Temple and Schur bounds for Fe₃ as a sulfide-bridged linear trimer

Sites 1, 3 are Fe³⁺ (s = 5/2); site 2 is Fe²⁺ (s = 2). H = Σ J Sᵢ·Sⱼ over 3 bonds (model values, cm⁻¹):
J = 400 on 1–3
J = 300 on 1–2
J = 250 on 2–3
Bound E(S), the lowest energy of total spin S, and find the ground state's spin.

Bounds are rounded outwards (lower ones down, upper ones up), and the terms of Schur's sum are rounded up. Errors and differences come from the printed numbers.

With S(…) summing spins, H is H₀ = 400 S₁·S₃ + 250 S(1,3)·S₂ plus V = 50 S₁·S₂. If S(1,3) has spin a, H₀ has Kambe's levels ε = 75 a(a+1) + 125 S(S+1) − 4250. Also 50 S₁·S₂ ≥ −50×2×(5/2 + 1) = −350.

By Weyl, a sector's nth level is at least its nth ε − 350; ρ is this bound for n = 2. Its first Kambe state has ⟨H⟩ = η ≥ E, where each bond of V adds J × projection factors × the dot product of the groups it joins. V's squared elements w to other states follow from 6j symbols, and only nonzero ones are listed. Temple gives E ≥ η − Σw/(ρ − η) if η < ρ. The Schur complement gives E ≥ L if L < ρ and Σ w/(ε − 350 − L) ≤ η − L.

S = 1, 3 multiplets: a = 1 at ε = −3850, 2 at −3550, 3 at −3100.
  η = −3850 + 50×(1/2)×(−3) = −3925, and ρ = −3900.
  To a = 2 at −3550: w = 50²×24/5 = 12000
  Temple: E ≥ −3925 − 12000/25 ≥ −4405.0, worse than Weyl's −4200.
  Schur: L = −4022.8 works, as 12000/122.8 ≤ 97.72 ≤ 97.8.

S = 0, 1 multiplet: a = 2 at ε = −3800.
  η = −3800 + 50×(1/2)×(−6) = −3950, which is E.

Diagonalization certifies −3967.50 ≤ E(1) ≤ −3967.49. Errors from that upper end, relative to η − E ≈ −3925 + 3967.49 = 42.49, with Schur and Ritz keeping the lowest Kambe states exactly:
  Weyl: ≥ −4200 (547%)
  Temple: ≥ −4405.0 (1030%)
  1 state: ≥ −4022.8 (130%), ≤ −3925 (100%)
  2 states: ≥ −3967.89 (0.94%), ≤ −3966.2 (3.0%)

For other spins Weyl gives E(2) ≥ −3850 from a = 0, E(3) ≥ −2950 from a = 1, E(4) ≥ −1650 from a = 2, and no less for the rest. So S = 1 is lowest, by between −3950 + 3967.49 = 17.49 and −3950 + 3967.5 = 17.5 cm⁻¹.